Ground-state energy of soft matter in 5 dimensions with the double-Gaussian potential exp(−2r²) − 0.5 exp(−4r²)

Identical classical particles lie in 5 dimensions at mean density 1, with the pair energy v(r) = exp(−2r²) − 0.5 exp(−4r²). They may coincide. Bound e₀, the infimum of the energy per particle e over all periodic configurations, with any cell and any number of particles in it.

Bounds are rounded outwards (lower ones down, upper ones up). Unless stated otherwise, gaps come from the printed bounds.

Poisson summation gives, for any smooth and rapidly falling radial h,
e = [ĥ(0) − h(0)]/2 + ½ Σ n (v − h)(r) + ½ Σ m ĥ(k),
where n is the mean number of partners at distance r, m ≥ 0 is the Bragg intensity at |k| > 0 (1 for each reciprocal vector of a lattice), and transforms use exp(−2πik·x). The first term is Cohn and Kumar's bound if h ≤ v and ĥ ≥ 0. Numerically v̂(0) = 2.819, and v̂ dips to −0.0060 at k = 1.13, so h = v isn't allowed. The D₅* crystal has its first Bragg shell at 1.231, and putting that at the dip would take (1.231/1.13)⁵ = 1.5 particles per site.

The best trial crystal from a wider scan, and four of its rivals, with each pair on a site costing v(0) = 0.5. Both v and e use the unrounded r, and e covers all shells, with the tail bounded.
crystal | per site | first three r (n) on other sites | v(r) | e, at most
D₅* | 2 | 1.32 (20), 1.475 (64), 1.866 (80) | 0.0303, 0.0128, 0.000944 | 1.0041
D₅ | 2 | 1.414 (80), 2 (180), 2.449 (480) | 0.0181, 0.000335, 6.14×10⁻⁶ | 1.0077
A₅⁺² | 2 | 1.351 (40), 1.56 (60), 2.064 (120) | 0.0256, 0.00767, 0.000200 | 1.0107
D₅* | 3 | 1.431 (30), 1.6 (96), 2.024 (120) | 0.0165, 0.00596, 0.000277 | 1.0515
D₅ | 3 | 1.534 (120), 2.169 (270), 2.656 (720) | 0.00902, 8.20×10⁻⁵, 7.43×10⁻⁷ | 1.0523

A certificate of degree 3. With x = 0.8πr² and y = πk²/0.8, the transform takes x, x², x³ times e⁻ˣ to 2.5 − y, 8.75 − 7y + y², 39.375 − 47.25y + 13.5y² − y³ times 0.8^(−5/2) e⁻ʸ. So
h = (0.4995 + 0.1335x + 0.07919x² − 0.003527x³) e⁻ˣ has
ĥ = 0.8^(−5/2) (1.387286875 − 0.52117925y + 0.0315755y² + 0.003527y³) e⁻ʸ.
Interval arithmetic proves h ≤ v and ĥ ≥ 0. It's nearly tight at r = 0 (v = 0.5000, h = 0.4995), r = 1.55 (v = 0.008155, h = 0.008151) and k = 1.09 (ĥ = 2.0×10⁻⁵). With ĥ(0) = 2.42349 it gives e₀ ≥ 0.961.

Higher degrees, verified in the same way, with the best of five widths. Gaps are relative to the correlation energy, 0.4054, by which the upper bound undercuts the 1.4095 of uncorrelated particles. The shells (uncertified) are the first with a weight over 0.001 in the relaxed optimum, the cheapest n, m ≥ 0 that obey Poisson's formula to that degree. No configuration need have them.
degree | x/πr² | r (n) | k (m) | lower bound | gap | seconds (for that width)
3 | 0.8 | 0 (1.38), 1.554 (156) | 1.094 (62.6) | 0.9633 | 10% | 0.04
7 | 0.8 | 0 (1.13), 1.474 (107), 2.305 (628) | 1.088 (50.3), 1.697 (280) | 0.9837 | 5.0% | 0.06
15 | 0.8 | 0 (1.09), 1.462 (102), 2.225 (426) | 1.088 (48.7), 1.656 (203) | 0.9863 | 4.4% | 0.09
27 | 0.8 | 0 (1.09), 1.462 (102), 2.219 (413) | 1.088 (48.6), 1.652 (198) | 0.9865 | 4.3% | 0.1
41 | 1.5 | 0 (1.09), 1.462 (102), 2.219 (413) | 1.088 (48.6), 1.652 (198) | 0.9865 | 4.3% | 0.3
So 0.9865 ≤ e₀ ≤ 1.0041.

The gap, from unrounded values, shell by shell in the best trial state:
shell | n or m | share of gap
r = 0 | 1 | under 0.1%
r = 1.32 | 20 | 41.1%
r = 1.475 | 64 | 0.6%
k = 1.072 | 40 | 3.4%
k = 1.516 | 90 | 16.7%
k = 1.856 | 240 | 3.0%
Farther shells supply 35.2%.

The last h also proves e₀ ≥ 1.2365ρ − 0.25 at every density ρ. If no two particles are closer than r₀, h ≤ v is only needed beyond it, and degree 41 gives e ≥ 0.9906 for r₀ = 0.1, e ≥ 1.0017 for r₀ = 0.2 and e ≥ 1.0162 for r₀ = 0.3. So no configuration that keeps all particles 0.3 apart can reach e₀.